Bounds on ground-state correlations in the t–J model on a branched chain with four sites per cell at n = 3/4

Spin-½ electrons move on an infinite one-dimensional lattice with sites A, B, C and D in each cell, and the operators c are projected so that no site is doubly occupied. Each cell's bonds, with the far end's cell offset in brackets, are of three types:
  α: A–B, A–D
  β: A–C
  γ: C–C(1)
Coordination numbers are 3 for A and C, and 1 for B and D.

  H = Σ_bonds [−t T_ij + J(S_i·S_j − (1/4) n_i n_j)],

with T_ij = Σ_σ (c†_iσ c_jσ + h.c.), n_i = n_i↑ + n_i↓ and S_i the spin at i. Here t = 1 and J = 0.2. There are n = 3/4 electrons per site, or 3 per cell, and e is the ground-state energy per site. What can be proved about ⟨S(A0)·S(B0)⟩ and ⟨n(B0)⟩ and about other local means, in any ground state averaged over the translations and point symmetries of H? Sites are named by position, so B1 is site B of cell 1.

Bounds and proved ranges are rounded outwards (lower ends down, upper ends up), and a tiny safety margin can shift even round values. Percentages and ratios come from the printed numbers.

Averaging also over spin rotations changes none of the means bounded here. The state's expectation values (moments) have the given density, and obey four more kinds of constraint. Minimizing and maximizing a mean over all symmetric moments that do so is a semidefinite program, whose dual certifies the range.

Positivity: ⟨O†O⟩ ≥ 0 for every O on one bond, and for all linear combinations of the following. Operators are taken from windows: those of radius 0 to 3, counted in bonds, around the site C0 hold 1, 4, 10 and 18 sites. The largest supplies c_i. That of radius 2 supplies S_i; n_i; c†_i c_j; c_i c_j; ñ_i c_j; S_i c_j; S_i S_j. Here a pair i, j is a bond; ñ_i = n_i − 2/3. Adjoints and all spin components are included. Positivity is also imposed for all O on the sites A0 B0 C0 D0 C1. These involve 741 moments and give e ≥ −0.5400.

Energy: a ground state lies below every trial state. Uncorrelated sites, filled at random, have energy −9/320. A Fermi sea with one fixed spin direction on each site (a net spin of 0.38 per site) gives e ≤ −0.4735. Matrix-product states of bond dimension 16, 40 and 100 give e ≤ −0.5159, −0.5198 and −0.5202. So the moments' energy is held below −0.5202.

Stationarity: ⟨[H, O]⟩ = 0 for every number-conserving O. A search among O of low degree gave 19 independent equations with no new moments, raising the bound to −0.5387. Examples follow. We write S_ij = ½ c†_i σ c_j + h.c. (σ being the Pauli matrices).
O = Σ_σ c†_iσ c_jσ − h.c., with i = B0, j = A0, gives after merging equivalent terms
  −2⟨n(A0)⟩ + 2⟨n(B0)⟩ + ⟨T(B0,C0)⟩ + ⟨T(B0,D0)⟩ − 0.5⟨n(A0) T(B0,C0)⟩ + 0.05⟨n(C0) T(A0,B0)⟩ + 2⟨S(A0)·S(B0,C0)⟩ − 0.2⟨S(C0)·S(A0,B0)⟩ − 0.5⟨n(A0) T(B0,D0)⟩ + 0.05⟨n(B0) T(A0,D0)⟩ + 2⟨S(A0)·S(B0,D0)⟩ − 0.2⟨S(B0)·S(A0,D0)⟩ = 0.
From the best trial state's unrounded means these terms are about −1.17196, 1.66736, −0.12045, 0.33142, 0.06857, 0.02318, −0.24944, 0.00202, −0.16379, 0.02584, −0.49028 and 0.07752, with sum −0.00001. Without stationarity, the moments found at the lowest and highest ⟨S(A0)·S(B0)⟩ make it −0.21 and −0.05.
O = Σ_σ c†_iσ c_jσ − h.c., with i = C0, j = A0, gives after merging equivalent terms
  −2⟨n(A0)⟩ + 2⟨n(C0)⟩ + 2⟨T(B0,C0)⟩ − 2⟨T(A0,C1)⟩ − ⟨n(A0) T(B0,C0)⟩ + 0.1⟨n(B0) T(A0,C0)⟩ + 4⟨S(A0)·S(B0,C0)⟩ − 0.4⟨S(B0)·S(A0,C0)⟩ + ⟨n(C0) T(A0,C1)⟩ − 0.1⟨n(C1) T(A0,C0)⟩ − 4⟨S(C0)·S(A0,C1)⟩ + 0.4⟨S(C1)·S(A0,C0)⟩ = 0.
From the best trial state's unrounded means these terms are about −1.17196, 1.49334, −0.24090, −0.25756, 0.13713, 0.05180, −0.49888, 0.00375, 0.07486, −0.04179, 0.51540 and −0.06537, with sum −0.00018. Without stationarity, the moments found at the lowest and highest ⟨S(A0)·S(B0)⟩ make it −0.16 and 0.02.

Stability: the state is a ground state of H − μN for some chemical potential μ, so ⟨O†[H − μN, O]⟩ ≥ 0. This is imposed for linear combinations of one-site operators from the window of radius 2. Since μ is unknown, they have to conserve N. For Hermitian O it is the sum rule ⟨[O, [H, O]]⟩ ≥ 0:
  O = n(A0) gives 2⟨T(A0,B0)⟩ + ⟨T(A0,C0)⟩ ≥ 0;
  O = Sᶻ(A0) gives 0.5⟨T(A0,B0)⟩ − (4/15)⟨S(A0)·S(B0)⟩ + 0.25⟨T(A0,C0)⟩ − (2/15)⟨S(A0)·S(C0)⟩ ≥ 0.

The table has the proved ranges as constraints are added, and then as some are weakened again.
constraints | ⟨S(A0)·S(B0)⟩ | ⟨n(B0)⟩ | seconds
single bonds and energy | −0.604 to 0.182 | 0.663 to 1.000 | <0.1
positivity and energy | −0.277 to 0.036 | 0.756 to 0.915 | 3
+ stationarity | −0.264 to 0.028 | 0.813 to 0.869 | 4
+ stability | −0.264 to 0.028 | 0.813 to 0.869 | 4
all four, with the mean-field ceiling −0.4735 | −0.330 to 0.133 | 0.774 to 0.887 | 3
no energy ceiling | −0.406 to 0.205 | 0.499 to 0.957 | 3
no energy ceiling and no stability | −0.406 to 0.214 | 0.499 to 0.957 | 3
For ⟨S(A0)·S(B0)⟩, stationarity narrows the range by 6.7%. With no ceiling it is 2.1 times as wide. For ⟨n(B0)⟩, stationarity narrows the range by 65%. With no ceiling it is 8.2 times as wide.

With all constraints, the proved ranges are these, beside uncertified values.
mean | bonds apart | proved range | best trial state | mean field
⟨n(B0)⟩ | 0 | 0.813 to 0.869 | 0.834 | 0.858
⟨n(A0)⟩ | 0 | 0.543 to 0.679 | 0.586 | 0.568
⟨n(C0)⟩ | 0 | 0.604 to 0.821 | 0.747 | 0.716
⟨T(A0,C0)⟩ | 1 | 0.373 to 0.641 | 0.530 | 0.578
⟨T(C0,C1)⟩ | 1 | 0.181 to 0.588 | 0.325 | 0.335
⟨T(A0,B0)⟩ | 1 | 0.396 to 0.576 | 0.519 | 0.491
⟨T(A0,C1)⟩ | 2 | −0.127 to 0.315 | 0.129 | −0.148
⟨S(A0)·S(B0)⟩ | 1 | −0.264 to 0.028 | −0.123 | 0.107
⟨S(A0)·S(C0)⟩ | 1 | −0.210 to 0.036 | −0.051 | 0.081
⟨S(C0)·S(C1)⟩ | 1 | −0.346 to 0.091 | −0.203 | 0.121
⟨S(A0)·S(C1)⟩ | 2 | −0.204 to 0.083 | −0.062 | 0.100
⟨n(A0) n(B0)⟩ | 1 | 0.363 to 0.543 | 0.422 | 0.427
⟨n(C0) n(C1)⟩ | 1 | 0.285 to 0.671 | 0.535 | 0.485
⟨n(A0) n(C0)⟩ | 1 | 0.304 to 0.436 | 0.370 | 0.323
⟨n(B0) n(D0)⟩ | 2 | 0.626 to 0.738 | 0.668 | 0.716
⟨n(B0) n(C0)⟩ | 2 | 0.505 to 0.645 | 0.601 | 0.592

The sign of the spin correlation is left open for ⟨S(A0)·S(B0)⟩, ⟨S(A0)·S(C0)⟩, ⟨S(C0)·S(C1)⟩ and ⟨S(A0)·S(C1)⟩. The ranges prove, for instance, ⟨n(B0)⟩ > ⟨n(A0)⟩. They exclude the mean-field value of ⟨T(A0,C1)⟩, ⟨S(A0)·S(B0)⟩, ⟨S(A0)·S(C0)⟩, ⟨S(C0)·S(C1)⟩ and ⟨S(A0)·S(C1)⟩. The energy itself is known to 3.8% of the 0.4921 gained over the uncorrelated sites: −0.5387 ≤ e ≤ −0.5202.